A few dressed operators in place of all of T1 and T2: the out-of-plane π electrons of phenylacetylene with its C1–C2 bond stretched to 1.55 Å

Phenylacetylene (C₈H₆, SMILES C#Cc1ccccc1, with its heavy atoms numbered from the left), with its C1–C2 bond stretched from 1.20 to 1.55 Å. Bond lengths in Å: C3–C4, C5–C6, C6–C7, C3–C8 1.39; C4–C5, C7–C8 1.38. We keep 8 electrons in 8 atom-centred combinations of RHF/6-31G orbitals, and freeze the other 46. They are 1 = p(C1), 2 = p(C2), 3 = p(C3), 4 = p(C4), 5 = p(C5), 6 = p(C6), 7 = p(C7), 8 = p(C8).

H = Σ h_pq E_pq + ½ Σ (pq|rs)(E_pq E_rs − δ_qr E_ps), where E_pq = a_p†a_q + b_p†b_q, and a and b annihilate up and down electrons. Our bounds are for this finite model, defined by these rounded integrals, with h_pq = h_qp, (pq|rs) = (qp|rs) = (rs|pq) and all others zero. Repulsion integrals under 2 were replaced by their mean field. All energies are in millihartree.
h11 = −1407, h22 = −1774, h33 = −2091, h44 = −1920, h55 = −1820, h66 = −1790, h77 = −1820, h88 = −1920, h12 = −89, h13 = 14, h14 = −3, h15 = −1, h17 = −1, h18 = −3, h23 = −117, h24 = 7, h25 = 3, h26 = 1, h27 = 3, h28 = 7, h34 = −126, h35 = 7, h36 = −11, h37 = 7, h38 = −126, h45 = −127, h46 = 7, h47 = −11, h48 = 6, h56 = −128, h57 = 6, h58 = −11, h67 = −128, h68 = 7, h78 = −127
(11|11) = 588, (11|22) = 302, (11|33) = 172, (11|44) = 134, (11|55) = 100, (11|66) = 91, (11|77) = 100, (11|88) = 134, (22|22) = 620, (22|33) = 321, (22|44) = 204, (22|55) = 138, (22|66) = 122, (22|77) = 138, (22|88) = 204, (33|33) = 653, (33|44) = 327, (33|55) = 207, (33|66) = 181, (33|77) = 207, (33|88) = 327, (44|44) = 629, (44|55) = 326, (44|66) = 205, (44|77) = 179, (44|88) = 204, (55|55) = 629, (55|66) = 325, (55|77) = 205, (55|88) = 179, (66|66) = 629, (66|77) = 325, (66|88) = 205, (77|77) = 629, (77|88) = 326, (88|88) = 629
(12|12) = 5, (23|23) = 4, (34|34) = 5, (38|38) = 5, (45|45) = 5, (56|56) = 5, (67|67) = 5, (78|78) = 5
(11|12) = −12, (11|13) = 4, (11|14) = 3, (11|16) = −2, (11|18) = 3, (11|23) = −5, (22|12) = −14, (22|23) = −5, (22|34) = −3, (22|38) = −3, (22|45) = −2, (22|78) = −2, (33|12) = −7, (33|13) = 3, (33|23) = −7, (33|34) = −10, (33|35) = 2, (33|36) = 3, (33|37) = 2, (33|38) = −10, (33|45) = −4, (33|48) = 2, (33|78) = −4, (44|12) = −2, (44|14) = 3, (44|23) = −3, (44|34) = −9, (44|38) = −3, (44|45) = −10, (44|46) = 2, (44|47) = 3, (44|48) = 2, (44|56) = −4, (55|23) = −2, (55|34) = −3, (55|35) = 2, (55|45) = −10, (55|46) = 2, (55|56) = −10, (55|57) = 2, (55|58) = 3, (55|67) = −4, (66|16) = −2, (66|23) = −2, (66|36) = 3, (66|45) = −4, (66|46) = 2, (66|56) = −10, (66|57) = 2, (66|67) = −10, (66|68) = 2, (66|78) = −4, (77|23) = −2, (77|37) = 2, (77|38) = −3, (77|47) = 3, (77|56) = −4, (77|57) = 2, (77|67) = −10, (77|68) = 2, (77|78) = −10, (88|12) = −2, (88|18) = 3, (88|23) = −3, (88|34) = −3, (88|38) = −9, (88|48) = 2, (88|58) = 3, (88|67) = −4, (88|68) = 2, (88|78) = −10

Can we bound the energy E of the lowest singlet to within 1 with a few well-chosen sums of cubic operators? The variational 2-RDM (two-electron reduced density matrix) lower bound, or bootstrap, is a semidefinite program. Its unknowns are the one- and two-body moments (expectation values), and it minimizes ⟨H⟩ under conditions that the true state meets. The moments that it finds, the minimizer, need not be those of any state. They can be taken real, and averaged over spin rotations. We start with the sum rules ⟨N⟩ = 8, ⟨E_pq N⟩ = 8⟨E_pq⟩ and ⟨S²⟩ = 0, and with ⟨O†O⟩ ≥ 0 for every O that removes two electrons (the P condition), adds two (Q) or moves one (G). The three-index conditions T1 and T2 are large, so we impose them only on a few chosen operators, such as eigenvectors of their matrices at the current minimizer. Each can give a separate inequality, or a row of a small matrix, which covers their combinations too. At each step we try further conditions, shortlist them by their results, and from that list keep the cheapest that meets the target, or else the cheapest that gains at least two thirds as much as the best.

For orbital 1, say, α1 = a1†a1, β1 = b1†b1, α1′ = 1 − α1, n1 = E11, q1 = n1 − 1, and S1 is its spin. A configuration lists the number of electrons in each orbital. The upper bound comes from a trial state, here the lowest singlet eigenvector, at −9561.54. Its main configurations, with their weights rounded down, are 11111111 16.5%, 20111111 2.5%, 11120111 2.2%, 11111102 2.2%, 11111120 2.2%, 11102111 2.2%. Numbers are computed in floating point unless they are called proved. Proved bounds are rounded outwards. Unproved energies and gains can be off by 1 in their last digit, as we round them so that they add up. Working uses the printed numbers, an expectation value given without working uses the unrounded moments, and a 0 may be a small number rounded.

Step 1. P, Q and G give −9579.91, which leaves a gap of 18.37. We show a few of the moments, rounded, in units of 10⁻³. We mostly pick ones that differ a lot from the trial state's, or that a test below depends on.
moment | meaning | trial state | minimizer
S2·S3 | spin correlation of p(C2) and p(C3) | −99 | −141
S3·S6 | spin correlation of p(C3) and p(C6) | −83 | −44
S4·S5 | spin correlation of p(C4) and p(C5) | −261 | −278
S4·S7 | spin correlation of p(C4) and p(C7) | −88 | −65
E32 | an electron from p(C2) to p(C3) | 368 | 395
E63 | an electron from p(C3) to p(C6) | −262 | −247
E74E85 | electrons from p(C4) to p(C7) and from p(C5) to p(C8) | 64 | 36
Against the trial state, the minimizer changes the terms of H that move no electrons by −31.7. Among the others, it saves most on moving an electron from p(C2) to p(C3) (−7.7).

Erdahl's T1 condition is ⟨O†O + OO†⟩ ≥ 0 for any sum O of products of three annihilators. The three-body terms cancel. T2 is like T1, but for products of a creator followed by two annihilators.
We count one eigenvector for each spin multiplet, and mark the quartets with a star. T1's lowest eigenvalues are −21, −16, −16, −15, −14, −13, −13*, −13, −12. T2's lowest eigenvalues are −25, −25, −24, −23, −22, −22, −21, −21, −21.

To find the numbered tests, we scan thousands of simple three-index inequalities at the minimizer, and pick a few that it breaks, favouring short ones with a large estimated gain.

(1) This tests the amplitude for moving two electrons from p(C4) and p(C6) to p(C3) and p(C7) with the T1 operators u = a4a5a6, v = a6a7a8 and w = a3a5a7, writing (u,v) for ⟨u†v + vu†⟩.
(u,u) = ⟨α4α5α6 + α4′α5′α6′⟩ = ⟨¼ + ¼ q4q5 + ¼ q4q6 + ¼ q5q6 + ⅓ S4·S5 + ⅓ S4·S6 + ⅓ S5·S6⟩ = 250 + ¼(−166) + ¼(17) + ¼(−159) + ⅓(−278) + ⅓(50) + ⅓(−258) = 11
(v,v) = ⟨α6α7α8 + α6′α7′α8′⟩ = ⟨¼ + ¼ q6q7 + ¼ q6q8 + ¼ q7q8 + ⅓ S6·S7 + ⅓ S6·S8 + ⅓ S7·S8⟩ = 250 + ¼(−159) + ¼(17) + ¼(−166) + ⅓(−258) + ⅓(50) + ⅓(−278) = 11
(w,w) = ⟨α3α5α7 + α3′α5′α7′⟩ = ⟨¼ + ¼ q3q5 + ¼ q3q7 + ¼ q5q7 + ⅓ S3·S5 + ⅓ S3·S7 + ⅓ S5·S7⟩ = 250 + ¼(18) + ¼(18) + ¼(22) + ⅓(38) + ⅓(38) + ⅓(45) ≈ 305
(u,v) = ⟨a7†a8†a5a4⟩ = ⟨⅙ E74E85 − ⅙ E84E75⟩ = ⅙(36) − ⅙(−13) ≈ 8.2
(u,w) = ⟨a3†a7†a6a4⟩ = ⟨⅙ E34E76 − ⅙ E74E36⟩ = ⅙(294) − ⅙(−76) ≈ 62
(v,w) = ⟨−a6†a8†a5a3⟩ = ⟨−⅙ E63E85 + ⅙ E83E65⟩ = −⅙(−76) + ⅙(294) ≈ 62
For O = 5u + 5v − 2w, (O,O) = 25(11) + 25(11) + 4(305) + 50(8.2) − 20(62) − 20(62) = −300, which is impossible. The trial state gives 274.

T2′ extends T2 by letting each of its two squares add its own single annihilators, on any of the same orbitals, to O. Three sets in braces give the orbitals for each of O's three factors. Eigenvectors halfway to the trial state are taken at the mean of its moments and the minimizer's.
A condition's cost is its number of Lagrange multipliers: one for an equation or inequality, and r(r + 1)/2 for each spin block with r rows, which makes 6304 for P, Q and G. Its gain is the rise in the bound when we add it and solve again.
To search for good orbitals for a type of condition, we estimate the gains of many choices, solve with up to three of the most promising, and list the best. Other candidates may just take the orbitals of a numbered test. In all we solve with 12 conditions, and list 11.
condition | cost | gain
(1) with any coefficients | 6 | 0.32
7 lowest T1 eigenvectors as separate inequalities | 7 | 2.33
7 lowest T2 eigenvectors as separate inequalities | 7 | 2.12
14 lowest T1 eigenvectors as separate inequalities | 14 | 2.69
14 lowest T2 eigenvectors as separate inequalities | 14 | 2.90
7 lowest T1 eigenvectors halfway to the trial state as one matrix | 18 | 2.85
7 lowest T2 eigenvectors halfway to the trial state as one matrix | 18 | 3.90
7 lowest T1 eigenvectors as one matrix | 22 | 2.44
7 lowest T2 eigenvectors as one matrix | 28 | 2.29
T1 on {6}{3,5,7}{4,6,8} | 141 | 0.94
T2′ on the commutators [H, a_p] | 300 | 0.00
We keep the 14 lowest T2 eigenvectors as separate inequalities, and the gap falls to 15.47.

Step 2.
moment | meaning | trial state | minimizer
S2·S3 | spin correlation of p(C2) and p(C3) | −99 | −136
S3·S6 | spin correlation of p(C3) and p(C6) | −83 | −60
E31 | an electron from p(C1) to p(C3) | −29 | −31
E32 | an electron from p(C2) to p(C3) | 368 | 391
E32E43 | electrons from p(C2) to p(C3) and from p(C3) to p(C4) | 199 | 226

T1's lowest eigenvalues are −13, −12, −11, −11, −9.9, −9.7, −9.4, −9.0, −8.7. T2's lowest eigenvalues are −19, −18, −17, −16, −15, −15, −15, −15, −14. The lowest eigenvector of T2 begins 0.24 a6†b1a1 + 0.17 a2†b1a1 + 0.14 a6†a3b1 + 0.14 a2†a3b1 + 0.13 a2†a6b2. These terms carry 14% of its weight, and on their own give ⟨O†O + OO†⟩ = 22, so the small terms are what makes it negative.

(2) This tests the amplitude for moving an electron from p(C4) to p(C8) with the T1 operators u = a1a2a3, v = a1a3a4 and w = a1a3a8.
(u,u) = ⟨α1α2α3 + α1′α2′α3′⟩ = ⟨¼ + ¼ q1q2 + ¼ q1q3 + ¼ q2q3 + ⅓ S1·S2 + ⅓ S1·S3 + ⅓ S2·S3⟩ = −1, which is already impossible
(v,v) = ⟨α1α3α4 + α1′α3′α4′⟩ = ⟨¼ + ¼ q1q3 + ¼ q1q4 + ¼ q3q4 + ⅓ S1·S3 + ⅓ S1·S4 + ⅓ S3·S4⟩ = 141
(w,w) = ⟨α1α3α8 + α1′α3′α8′⟩ = ⟨¼ + ¼ q1q3 + ¼ q1q8 + ¼ q3q8 + ⅓ S1·S3 + ⅓ S1·S8 + ⅓ S3·S8⟩ = 141
(u,v) = ⟨a4†a2 − a4†a2α1 − a4†a2α3⟩ = ⟨⅙ E42 − ⅙ E42q1 − ⅙ E42q3 + ⅙ E12E41 + ⅙ E32E43⟩ = 7
(u,w) = ⟨a8†a2 − a8†a2α1 − a8†a2α3⟩ = ⟨⅙ E82 − ⅙ E82q1 − ⅙ E82q3 + ⅙ E12E81 + ⅙ E32E83⟩ = 7
(v,w) = ⟨−a8†a4 + a8†a4α1 + a8†a4α3⟩ = ⟨−⅙ E84 + ⅙ E84q1 + ⅙ E84q3 − ⅙ E14E81 − ⅙ E34E83⟩ = −90
For O = 7u − v − w, (O,O) = 49(−1) + 141 + 141 − 14(7) − 14(7) + 2(−90) = −143, which is impossible. The trial state gives 15.6.

We solve with 11 conditions, and list 10.
condition | cost | gain
(2) with any coefficients | 6 | 0.13
7 lowest T1 eigenvectors as separate inequalities | 7 | 1.11
7 lowest T2 eigenvectors as separate inequalities | 7 | 0.94
7 lowest T1 eigenvectors as one matrix | 28 | 1.58
7 lowest T1 eigenvectors halfway to the trial state as one matrix | 28 | 2.37
7 lowest T2 eigenvectors as one matrix | 28 | 1.13
7 lowest T2 eigenvectors halfway to the trial state as one matrix | 28 | 1.83
14 lowest T1 eigenvectors as one matrix | 105 | 2.26
T1 on {1}{1,3}{2,3,4,6,8} | 115 | 0.53
7 lowest T2 eigenvectors in one matrix with those kept | 211 | 1.74
We keep the 7 lowest T1 eigenvectors halfway to the trial state as one matrix, and the gap falls to 13.10.

Step 3. The unit is now 10⁻⁴.
moment | meaning | trial state | minimizer
S2·S3 | spin correlation of p(C2) and p(C3) | −990 | −1353
S3·S6 | spin correlation of p(C3) and p(C6) | −834 | −616
S4·S5 | spin correlation of p(C4) and p(C5) | −2606 | −2749
S5·S6 | spin correlation of p(C5) and p(C6) | −2435 | −2521
E32 | an electron from p(C2) to p(C3) | 3681 | 3921

T1's lowest eigenvalues are −113, −113, −99, −95, −88, −84, −83, −77, −75. T2's lowest eigenvalues are −203, −177, −167, −161, −147, −147, −144, −142, −134. The lowest eigenvector of T2 begins 0.27 a1†b2a2 − 0.26 b1†b2b1 + 0.25 a2†b1a1 + 0.18 b6†b2b1 + 0.18 b2†b2b1. These terms carry 27% of its weight, and on their own give ⟨O†O + OO†⟩ = 243.

(3) This tests the amplitude for moving an electron from p(C3) to p(C5) with the T1 operators u = a4a5a6, v = a6a7a8 and w = a3a4a6.
(u,u) = ⟨α4α5α6 + α4′α5′α6′⟩ = ⟨¼ + ¼ q4q5 + ¼ q4q6 + ¼ q5q6 + ⅓ S4·S5 + ⅓ S4·S6 + ⅓ S5·S6⟩ = 114
(v,v) = ⟨α6α7α8 + α6′α7′α8′⟩ = ⟨¼ + ¼ q6q7 + ¼ q6q8 + ¼ q7q8 + ⅓ S6·S7 + ⅓ S6·S8 + ⅓ S7·S8⟩ = 114
(w,w) = ⟨α3α4α6 + α3′α4′α6′⟩ = ⟨¼ + ¼ q3q4 + ¼ q3q6 + ¼ q4q6 + ⅓ S3·S4 + ⅓ S3·S6 + ⅓ S4·S6⟩ = 1358
(u,v) = ⟨a7†a8†a5a4⟩ = ⟨⅙ E74E85 − ⅙ E84E75⟩ = 126
(u,w) = ⟨a5†a3 − a5†a3α4 − a5†a3α6⟩ = ⟨⅙ E53 − ⅙ E53q4 − ⅙ E53q6 + ⅙ E43E54 + ⅙ E63E56⟩ = 408
(v,w) = ⟨a7†a8†a4a3⟩ = ⟨⅙ E73E84 − ⅙ E83E74⟩ = 294
For O = 6u − 3v − w, (O,O) = 36(114) + 9(114) + 1358 − 36(126) − 12(408) + 6(294) = −1180, which is impossible. The trial state gives 1483.

condition | cost | gain
(3) with any coefficients | 6 | 0.05
7 lowest T1 eigenvectors as separate inequalities | 7 | 0.81
7 lowest T2 eigenvectors as separate inequalities | 7 | 0.60
14 lowest T2 eigenvectors as separate inequalities | 14 | 0.91
7 lowest T1 eigenvectors as one matrix | 28 | 1.11
7 lowest T2 eigenvectors as one matrix | 28 | 0.72
14 lowest T1 eigenvectors as one matrix | 81 | 1.40
7 lowest T1 eigenvectors in one matrix with those kept | 105 | 1.43
7 lowest T2 eigenvectors in one matrix with those kept | 211 | 0.99
We keep the 7 lowest T1 eigenvectors as one matrix, and the gap falls to 11.99.

Step 4.
moment | meaning | trial state | minimizer
S2·S3 | spin correlation of p(C2) and p(C3) | −990 | −1383
S2·S7 | spin correlation of p(C2) and p(C7) | −164 | −40
S3·S6 | spin correlation of p(C3) and p(C6) | −834 | −611
E32 | an electron from p(C2) to p(C3) | 3681 | 3944
E63 | an electron from p(C3) to p(C6) | −2624 | −2469
Against the trial state, the minimizer changes the terms of H that move no electrons by −23.7. Among the others, it saves most on moving an electron from p(C2) to p(C3) (−7.4).

T1's lowest eigenvalues are −104, −85, −82, −76, −76, −68, −67, −67, −67. T2's lowest eigenvalues are −140, −131, −129, −127, −123, −118, −115, −115, −112. The lowest eigenvector of T2 begins 0.19 a6†b1a1 + 0.15 b6†b2b1 − 0.14 b2†b2b1 − 0.13 a2†b1a1 + 0.13 b7†b2b1. These terms carry 11% of its weight, and on their own give ⟨O†O + OO†⟩ = 123.

condition | cost | gain
7 lowest T1 eigenvectors as separate inequalities | 7 | 0.57
7 lowest T2 eigenvectors as separate inequalities | 7 | 0.76
14 lowest T2 eigenvectors as separate inequalities | 14 | 0.85
7 lowest T1 eigenvectors as one matrix | 28 | 0.66
7 lowest T1 eigenvectors halfway to the trial state as one matrix | 28 | 1.11
7 lowest T2 eigenvectors as one matrix | 28 | 0.80
7 lowest T2 eigenvectors in one matrix with those kept | 211 | 1.09
7 lowest T1 eigenvectors in one matrix with those kept | 231 | 1.20
We keep the 14 lowest T2 eigenvectors as separate inequalities, and the gap falls to 11.14.

Step 5.
moment | meaning | trial state | minimizer
q2q3 | excess electrons in p(C2) times excess electrons in p(C3) | −767 | −835
S2·S3 | spin correlation of p(C2) and p(C3) | −990 | −1335
S3·S6 | spin correlation of p(C3) and p(C6) | −834 | −618
E32 | an electron from p(C2) to p(C3) | 3681 | 3913
E63 | an electron from p(C3) to p(C6) | −2624 | −2479

T1's lowest eigenvalues are −79, −76, −71, −69, −68, −64, −61, −57, −56. T2's lowest eigenvalues are −165, −153, −122, −119, −113, −111, −109, −107, −103. The lowest eigenvector of T2 begins 0.47 a2†b1a1 − 0.32 b1†b2b1 + 0.20 a2†b2a2 − 0.19 a1†a2b1 − 0.13 a1†b2a1. These terms carry 42% of its weight, and on their own give ⟨O†O + OO†⟩ = 1685.

(4) This tests the amplitude for moving an electron from p(C2) to p(C6) with the T1 operators u = a1a2a3 and v = a1a3a6.
(u,u) = ⟨α1α2α3 + α1′α2′α3′⟩ = ⟨¼ + ¼ q1q2 + ¼ q1q3 + ¼ q2q3 + ⅓ S1·S2 + ⅓ S1·S3 + ⅓ S2·S3⟩ = −17, which is already impossible
(v,v) = ⟨α1α3α6 + α1′α3′α6′⟩ = ⟨¼ + ¼ q1q3 + ¼ q1q6 + ¼ q3q6 + ⅓ S1·S3 + ⅓ S1·S6 + ⅓ S3·S6⟩ = 2224
(u,v) = ⟨a6†a2 − a6†a2α1 − a6†a2α3⟩ = ⟨⅙ E62 − ⅙ E62q1 − ⅙ E62q3 + ⅙ E12E61 + ⅙ E32E63⟩ = 122
For O = 16u − v, (O,O) = 256(−17) + 2224 − 32(122) = −6032, which is impossible. The trial state gives 1171.

We solve with 11 conditions, and list 10.
condition | cost | gain
(4) with any coefficients | 3 | 0.04
7 lowest T1 eigenvectors as separate inequalities | 7 | 0.20
7 lowest T2 eigenvectors as separate inequalities | 7 | 0.21
T1 on {1}{2}{3,5,7} | 27 | 0.06
7 lowest T1 eigenvectors as one matrix | 28 | 0.29
7 lowest T2 eigenvectors as one matrix | 28 | 0.32
7 lowest T2 eigenvectors halfway to the trial state as one matrix | 28 | 0.54
14 lowest T1 eigenvectors as one matrix | 92 | 0.73
7 lowest T1 eigenvectors in one matrix with those kept | 231 | 0.81
7 lowest T2 eigenvectors in one matrix with those kept | 596 | 0.91
We keep the 14 lowest T1 eigenvectors as one matrix, and the gap falls to 10.41.

Step 6.
moment | meaning | trial state | minimizer
S2·S3 | spin correlation of p(C2) and p(C3) | −990 | −1272
S2·S7 | spin correlation of p(C2) and p(C7) | −164 | −42
S3·S6 | spin correlation of p(C3) and p(C6) | −834 | −649
E32 | an electron from p(C2) to p(C3) | 3681 | 3860
E63 | an electron from p(C3) to p(C6) | −2624 | −2512

T1's lowest eigenvalues are −86, −82, −79, −71, −69, −65, −61, −60, −55. T2's lowest eigenvalues are −150, −136, −127, −121, −115, −114, −111, −103, −103. The lowest eigenvector of T2 begins 0.35 a2†b1a1 − 0.24 b1†b2b1 + 0.19 a2†b2a2 + 0.15 b3†b2b1 + 0.15 a6†a8b1. These terms carry 26% of its weight, and on their own give ⟨O†O + OO†⟩ = 615.

We solve with 10 conditions, and list 9.
condition | cost | gain
lowest T1 eigenvector | 1 | 0.10
7 lowest T1 eigenvectors as separate inequalities | 7 | 0.21
7 lowest T2 eigenvectors as separate inequalities | 7 | 0.25
7 lowest T1 eigenvectors as one matrix | 28 | 0.27
7 lowest T2 eigenvectors as one matrix | 28 | 0.34
7 lowest T2 eigenvectors halfway to the trial state as one matrix | 28 | 0.47
T1 on {1,3}{1,3}{1,2,6} | 58 | 0.06
7 lowest T1 eigenvectors in one matrix with those kept | 596 | 1.07
7 lowest T2 eigenvectors in one matrix with those kept | 596 | 0.77
We keep the 7 lowest T1 eigenvectors in one matrix with those kept, and the gap falls to 9.34.

We stop here, at our limit of six steps.

These six additions cost 772, and fall short of the target. Leaving out each addition in turn would lose 0.80, 0.00, 0.00, 0.51, 0.00 and 1.07. For comparison, P, Q and G would leave 5.40 with all of T1 at a cost of 15792, or 0.84 with all of T2′ at a cost of 164856.

For the conditions that we kept, the Lagrange multipliers write H as a constant plus terms with nonnegative expectation values (a sum-of-squares certificate, too long to print). Rounding them and the trial state, checking in exact arithmetic and rounding the result outwards proves −9570.88 ≤ E ≤ −9561.53.
Evaluating the certificate in the trial state shows where the remaining gap is, rounded so as to add up: 1.26 in P, 1.02 in Q, 3.56 in G, 0.36 in step 1's addition, 0.71 in step 4's addition, 0.03 in step 5's addition and 2.40 in step 6's addition. The other conditions have under 0.01 each.